Closed-form bounds for a 16-site piece of the square lattice in the Hubbard model

The sites, with one orbital each, lie on a square grid:

 1   2   3   4
 5   6   7   8
 9  10  11  12  13  14
                15  16

The 22 nearest-neighbour bonds are 1–2–3–4, 5–6–7–8, 9–10–11–12–13–14, 15–16, 1–5, 2–6, 3–7, 4–8, 5–9, 6–10, 7–11, 8–12, 13–15 and 14–16. The Hamiltonian is H = −t Σ hᵢⱼ + U Σ nᵢ↑nᵢ↓, where hᵢⱼ = Σσ (c†ᵢσ cⱼσ + h.c.) hops along a bond. Here t = 1 and U = 8, so energies are in units of t.

We bracket E₀, the lowest energy of this finite lattice model with 16 electrons, from the bond graph and its spectrum. Working figures are rounded, while bounds come from interval arithmetic.

Bounds are rounded outwards (lower ones down, upper ones up), and working figures to the nearest. Gaps and percentages come from the printed bounds, and a percentage after “at least” is rounded down.

The graph is bipartite, with the eight sites 1, 3, 6, 8, 9, 11, 13 and 16 on one sublattice and eight on the other, so by Lieb's theorem the ground state has spin 0. Its adjacency matrix A has two zero eigenvalues, and the others are ±x, where y = x² solves y⁷ − 22y⁶ + 175y⁵ − 637y⁴ + 1084y³ − 781y² + 208y − 10 = 0. So x = 3.0511, 2.2590, 1.9314, 1.6021, 0.8630, 0.6966 and 0.2467. Dropping the repulsion gives E₀ ≥ −2Σx ≥ −21.300.

At half filling the repulsion equals 4Σ(nᵢ − 1)². Give each site all of its repulsion and half of each hop. Its d neighbours act as one orbital with hopping √d/2, so that star's lowest energy is 2 − √(4 + d). With six of degree 2, eight of degree 3 and two of degree 4, E₀ ≥ −6×0.4495 − 8×0.6458 − 2×0.8285 = −9.5204.

Langer and Mattis's bound splits H − 32 by spin, into two copies of Tσ + 2Σsᵢ(nᵢσ − ½), where Tσ is one spin's hopping and sᵢ = 2nᵢ,−σ − 1 = ±1 is conserved. With s the diagonal matrix of those signs, each is at least −½tr√(A² + 4 − 2(As + sA)). Changing sign on one sublattice reverses only the last term, so by concavity it can be dropped:
E₀ ≥ 32 − tr√(A² + 4) ≈ 32 − 2(3.6482 + 3.0171 + 2.7803 + 2.5626 + 2.1782 + 2.1178 + 2.0152) − 2×2 = −8.6388, and the certified bound is E₀ ≥ −8.639.

Counting closed walks avoids the eigenvalues. From tr A² = 44, Jensen's inequality gives E₀ ≥ 32 − 16√(11/4 + 4) ≥ −9.570. The graph has 22 bonds, 42 two-bond paths, 83 three-bond paths, 16 three-armed stars, seven 4-cycles, 30 tailed 4-cycles and seven 6-cycles, so tr A⁴ = 2×22 + 4×42 + 8×7 = 268 and tr A⁶ = 2×22 + 12×42 + 6×83 + 12×16 + 48×7 + 12×30 + 12×7 = 2018. The Gauss rule with these moments of y = x² has nodes at the roots of 14y² − 122y + 101, 0.9263 and 7.7879, with weights 11.7476 and 4.2524. It can only overestimate √(y + 4), whose fourth derivative is negative, so E₀ ≥ −8.675, which recovers 96% of the 0.931 that Jensen lost.

For upper bounds, let the two spins fill the negative levels of −A with opposite staggered potentials ±Δ. At Δ = 3.7, with ω = √(x² + Δ²), each eigenvalue ±x contributes −x²/ω to the hopping energy and Δ/ω to the total staggered moment.

x | eigenvalues | ω | x²/ω | Δ/ω
3.0511 | 2 | 4.7957 | 1.9412 | 0.7715
2.2590 | 2 | 4.3351 | 1.1772 | 0.8535
1.9314 | 2 | 4.1738 | 0.8937 | 0.8865
1.6021 | 2 | 4.0320 | 0.6366 | 0.9177
0.8630 | 2 | 3.7993 | 0.1960 | 0.9739
0.6966 | 2 | 3.7650 | 0.1289 | 0.9827
0.2467 | 2 | 3.7082 | 0.0164 | 0.9978
0.0000 | 2 | 3.7000 | 0.0000 | 1.0000

The hopping energy is −9.9800, and the moment per site is m = 0.92295. Each site's double occupancy is (1 − mᵢ²)/4, and uneven moments only lower the total, so this spin-density wave's repulsion is at most 32(1 − m²) ≈ 4.7412, and E₀ ≤ −5.238. A self-consistent unrestricted determinant reaches −5.246, with |n↑ − n↓| = 0.94 (1, 4, 9, 14, 15, 16), 0.92 (2, 3, 5, 8, 10, 11), 0.91 (12, 13) and 0.89 (6, 7) on the sites in brackets.

A product of singlets puts the two-electron ground state on 1–2, 3–4, 5–9, 6–10, 7–11, 8–12, 13–15 and 14–16 (4 − √20 = −0.47214 each). The other 14 bonds average to zero, so E₀ ≤ −3.777.

With the unrestricted determinant, −8.639 ≤ E₀ ≤ −5.246, a gap of 65% of that state's binding energy from separate sites. A matrix-product state of bond dimension 200 reaches −6.409, so at least 34% of that gap is on the upper side. Redoing the closed-form constructions at other U gives:

U | E₀ ≥ | ≤ spin-density wave | ≤ product of singlets | gap to the best of these
0.5 | −19.680 | −19.341 | −14.124 | 1.8%
1 | −18.286 | −17.426 | −12.492 | 4.9%
2 | −15.983 | −13.983 | −9.888 | 14%
4 | −12.629 | −9.313 | −6.627 | 36%
16 | −5.071 | −2.714 | −1.969 | 87%